Ising network of six spins with a uniform cavity mode

With Pauli matrices X, Y, Z, and no cut-off on the quanta, whose energy is the unit,
H = h + a†a + gV(a + a†), g = 0.4,
h = 0.5(X₁ + X₂ + X₃ + X₄ + X₅ + X₆) + Z₁Z₂ + Z₂Z₃ + Z₂Z₄ + Z₂Z₅ + Z₃Z₄ + Z₃Z₆ + Z₄Z₅ + Z₅Z₆,
V = Z₁ + Z₂ + Z₃ + Z₄ + Z₅ + Z₆.
Enclose the lowest energy E.

Bounds are rounded outwards (lower ones down, upper ones up). Gaps come from the printed numbers.

h has the lowest level −6.4635. With |A|² = A†A, dropping |a + gV|² leaves h − 0.16V² ≥ −6.593, where
V² = 6 + 2(Z₁Z₂ + Z₁Z₃ + Z₁Z₄ + Z₁Z₅ + Z₁Z₆ + Z₂Z₃ + Z₂Z₄ + Z₂Z₅ + Z₂Z₆ + Z₃Z₄ + Z₃Z₅ + Z₃Z₆ + Z₄Z₅ + Z₄Z₆ + Z₅Z₆).
The bound ignores the commutators
C = [h, V] = −i(Y₁ + Y₂ + Y₃ + Y₄ + Y₅ + Y₆),
D = [V, C] = −2(X₁ + X₂ + X₃ + X₄ + X₅ + X₆),
C†C = 6 + 2(Y₁Y₂ + Y₁Y₃ + Y₁Y₄ + Y₁Y₅ + Y₁Y₆ + Y₂Y₃ + Y₂Y₄ + Y₂Y₅ + Y₂Y₆ + Y₃Y₄ + Y₃Y₅ + Y₃Y₆ + Y₄Y₅ + Y₄Y₆ + Y₅Y₆).

Eigenstates have ⟨[H, Va]⟩ = ⟨(C − V)a − gV²⟩ = 0. Adding cg times this and its adjoint turns the square into |a + g(1 − c)V − gcC|², and leaves h − g²[(1 + c²)V² − c(1 − c)D + c²C†C]. Its lowest level, a lower bound on E for any c, is at least −6.539 at c = 0.1, −6.528 at 0.15, −6.526 at 0.2, −6.534 at 0.25 and −6.553 at 0.3 (near the best of eleven values tried, 20 ms in all). For c = 0.2 the operator is
h − 0.1664V² + 0.0256D − 0.0064C†C = −1.0368 + 0.4488(X₁ + X₂ + X₃ + X₄ + X₅ + X₆) − 0.0128(Y₁Y₂ + Y₁Y₃ + Y₁Y₄ + Y₁Y₅ + Y₁Y₆ + Y₂Y₃ + Y₂Y₄ + Y₂Y₅ + Y₂Y₆ + Y₃Y₄ + Y₃Y₅ + Y₃Y₆ + Y₄Y₅ + Y₄Y₆ + Y₅Y₆) + 0.6672(Z₁Z₂ + Z₂Z₃ + Z₂Z₄ + Z₂Z₅ + Z₃Z₄ + Z₃Z₆ + Z₄Z₅ + Z₅Z₆) − 0.3328(Z₁Z₃ + Z₁Z₄ + Z₁Z₅ + Z₁Z₆ + Z₂Z₆ + Z₃Z₅ + Z₄Z₆).

The adiabatic bound works with the coordinate q = (a + a†)/2 instead. The zero-point energy of an oscillator of frequency κ gives a†a ≥ (1 − κ²)q² − (1 − κ)/2, and what is left can be minimized at each q. The lowest level of h + 0.8qV is concave in q, so it lies above its chords, and its slope is at most 4.8 in size. At q = 0, ±0.4, …, ±2.8 it is at least −6.464, −6.494, −6.595, −6.828, −7.263, −7.879, −8.671, −9.662. With κ = 0.65 the worst piece is −6.464 − 0.075q + 0.5775q² − 0.175, at q ≈ 0.065, so E ≥ −6.642. A finer and wider grid gives −6.589 at κ = 0.75, and a coherent state at q = 0 gives E ≤ −6.463.

Ritz gives −6.4921 with 1 quantum, −6.49558 with 2 and −6.4960991 with 4. From below, E ≥ x if every 64×64 pivot Fₙ = h + n − x − (n + 1)g²VFₙ₊₁⁻¹V is positive, where a completed square shows Fₙ ≥ n/2 for large n. With that and Ritz at 30 quanta, E is in [−6.4961069, −6.4961068] (0.1 s). Relative to the shift from h's level (≈ 0.0326) the gaps are 297% (square), 92% (commutator) and 285% (adiabatic).

uncertified means | h | V² | D | C†C
lowest level at c = 0 | −6.42 | 1.05 | 4.69 | 6.50
at c = 0.2 | −6.45 | 0.88 | 4.28 | 6.57
Ritz state, with ⟨a†a⟩ ≈ 0.015 | −6.43 | 0.77 | 3.99 | 6.77

As g varies, with the lower bounds on the left:
g | square | commutator (c) | adiabatic (κ) | E | coherent state
0.1 | −6.470 | −6.467 (0.15) | −6.472 (0.985) | [−6.466, −6.465] | −6.463
0.2 | −6.490 | −6.477 (0.15) | −6.494 (0.94) | [−6.471, −6.470] | −6.463
0.3 | −6.528 | −6.495 (0.2) | −6.539 (0.85) | [−6.481, −6.480] | −6.463
0.4 | −6.593 | −6.526 (0.2) | −6.589 (0.75) | [−6.497, −6.496] | −6.463
0.6 | −7.032 | −6.800 (0.2) | −6.884 (0.2) | [−6.587, −6.586] | −6.463
0.8 | −15.255 | −15.244 (0.02) | −15.695 (0) | [−15.200, −15.199] | −15.194